Weighted clusters for the transverse-field Ising ferromagnet on the doubled body-centred cubic lattice, J = (−1, −1), h = 7

Spins 1/2 with Pauli matrices X, Y, Z sit on the infinite doubled body-centred cubic lattice (two copies, or layers, joined site by site). Its 3D cell has two sites (A1, A2), and A1(1,0,0) is A1 shifted by (1,0,0) cells. Each cell's nine bonds form two symmetry classes:
class 1, J₁ = −1: A1–A1(1,0,0), A1–A1(0,1,0), A1–A1(0,0,1), A1–A1(1,1,1), A2–A2(1,0,0), A2–A2(0,1,0), A2–A2(0,0,1), A2–A2(1,1,1) (in a layer, making separate nets)
class 2, J₂ = −1: A1–A2 (rungs, making dimers)
H = Σ J ZᵢZⱼ − h Σ Xᵢ counts each bond once, with h = 7. Bound the ground-state energy per site, e.

Bounds are rounded outwards (lower ones down, upper ones up). Gaps and percentages come from the printed numbers.

Let z₁, z₂ be the means of ⟨ZZ⟩ over each class and x that of ⟨X⟩ over the sites. Then e = −4z₁ − 0.5 z₂ − 7x. A site's X term anticommutes with its half of its bonds, of norm 4.5. Their squares add, so e ≥ −√(7² + 4.5²) ≥ −8.3217.

Any state bounds e from above. These repeat a unit along the given cell vectors, perhaps with commuting or disjoint gates on top, so that interval arithmetic can evaluate them on the infinite lattice.
optimized unit | repeated by | e ≤
two unentangled spins | (1,0,0) (0,1,0) (0,0,1) | −7.2222
two spins with 9 commuting gates exp(−iθSᶻSᶻ), one a bond, in local axes | (1,0,0) (0,1,0) (0,0,1) | −7.2746
one 16-site cluster | (2,0,0) (1,2,0) (1,1,2) | −7.2463
one 16-site cluster joined by four 4-site gates | (2,0,0) (1,2,0) (1,1,2) | −7.2590

For Anderson's cluster bound, spread one cell's total couplings, −8 for z₁, −1 for z₂ and −14 for x, over the matching terms in a cluster, to make an operator W. Averaged over its symmetry copies, ⟨W⟩ = 2e in the ground state, so e ≥ λ/2 for its lowest eigenvalue λ. The weights can be tuned, and other terms added with weights that cancel over equivalent places, since neither changes that average. These are six of 43 clusters tried with tuned weights, each the best trade-off of bound and simplicity in its size range, except III, picked as a weaker contrast:
I, a class-1 square with one of its 26 neighbours: A1, A1(1,0,0), A1(1,1,0), A1(0,1,0), A2(0,1,0)
II, A1 with six of its nine neighbours: A1, A1(−1,0,0), A1(1,0,0), A1(0,−1,0), A1(0,0,−1), A1(1,1,1), A2
III, a square with four of its 28 neighbours: A1, A2, A2(1,0,0), A1(1,0,0), A1(−1,0,0), A2(−1,0,0), A1(2,0,0), A2(2,0,0)
IV, A1 with eight of its nine neighbours: A1, A1(−1,0,0), A1(0,−1,0), A1(0,0,−1), A1(1,1,1), A1(0,1,0), A1(0,0,1), A1(−1,−1,−1), A2
V, A1 with its nine neighbours: A1, A2, A1(1,0,0), A1(−1,0,0), A1(0,1,0), A1(0,−1,0), A1(0,0,1), A1(0,0,−1), A1(1,1,1), A1(−1,−1,−1)
VI, A1 with its nine neighbours and three further sites: A1, A1(−1,0,0), A1(1,0,0), A1(0,−1,0), A1(0,0,−1), A1(1,1,1), A2, A1(0,1,0), A1(0,0,1), A1(−1,−1,−1), A1(−1,−1,0), A1(−1,0,−1), A1(0,1,1)

The table has certified lower bounds on e, with the number of free weights in brackets. The gap is from a row's best bound to the best trial state's energy, relative to that energy's magnitude, 7.2746.
cluster | sites | bonds by class | equal weights | tuned weights | added pair terms | added three-site terms | gap | seconds
I | 5 | 4+1 | −7.8781 | −7.7086 (4) | −7.7086 (6) | −7.7086 (13) | 6.0% | <0.1
II | 7 | 5+1 | −7.9611 | −7.5139 (6) | −7.5139 (19) | −7.5139 (60) | 3.3% | 0.3
III | 8 | 6+4 | −7.8085 | −7.6760 (3) | −7.6749 (10) | −7.6749 (42) | 5.5% | 0.5
IV | 9 | 7+1 | −7.9544 | −7.4383 (6) | −7.4383 (25) | −7.4383 (124) | 2.3% | 0.8
V | 10 | 8+1 | −7.9617 | −7.4121 (2) | none free | none free | 1.9% | 0.8
VI | 13 | 20+1 | −7.6464 | −7.3882 (12) | −7.3732 (63) | not run | 1.4% | 59
On VI, tuned weights close 69% of the gap from −7.6464 and added pair terms 4.0%. The 7 sites of II beat the 8 of III by 0.161.

Number the sites of V from 1 to 10. Each row's terms share its weight evenly.
for | terms | equal weight | mean in a ground state of that W | tuned weight
z₁ | 1–3, 1–4, 1–5, 1–6, 1–7, 1–8, 1–9, 1–10 | −8 | 0.477 | −8
z₂ | 1–2 | −1 | 0.477 | −1
x | 1 | −1.4 | 0.462 | −8.6
x | 2 | −1.4 | 0.871 | −0.6
x | 3, 4, 5, 6, 7, 8, 9, 10 | −11.2 | 0.871 | −4.8
Equal weights let x be 0.462 on site 1 but 0.871 on the equivalent site 2. Tuning gives these two terms the weights −8.6 and −0.60, and both means become 0.858 in a mixture of the tuned W's lowest states. With these rounded weights, interval Cholesky factorization proves W ≥ −14.8242, so e ≥ −7.4121.

The best lower bound is the table's entry for VI with added pair terms, whose certificate isn't printed. So −7.3732 ≤ e ≤ −7.2746, which is 0.0524 to 0.1510 below the unentangled state's −7.2222. Quantum Monte Carlo on 1024 sites at temperature 1/10 gives an uncertified −7.2793 ± 0.0027, 95% of the way from the lower bound to the upper.
uncertified mean | optimum of cluster VI | best trial state | difference × coefficient in e
z₁ | 0.3017 | 0.3592 | −0.2300
z₂ | 0.3109 | 0.3592 | −0.0242
x | 0.8586 | 0.8083 | 0.3521
The last column adds up to 0.0979, which differs from cluster VI's gap of 0.0986 as its optimum's means are only approximate.

Retuning cluster V, without added terms, at other values of h gives these bounds, beside its uncertified means:
h | e ≥ | z₁ | z₂ | x
1 | −4.5556 | 0.99 | 0.99 | 0.11
3 | −5.0037 | 0.89 | 0.89 | 0.34
5 | −5.9298 | 0.65 | 0.65 | 0.60
9 | −9.2387 | 0.16 | 0.16 | 0.95
11 | −11.1666 | 0.10 | 0.10 | 0.97
15 | −15.1040 | 0.06 | 0.06 | 0.99
Used as a trial state at another h, the original ground state has energy e + (−x)(h − 7), which can't be below that row's bound. Since e ≤ −7.2746, h = 11 gives x ≤ (−11.1666 + 7.2746)/(−4) ≤ 0.973 and h = 5 gives x ≥ (−5.9298 + 7.2746)/2 ≥ 0.672.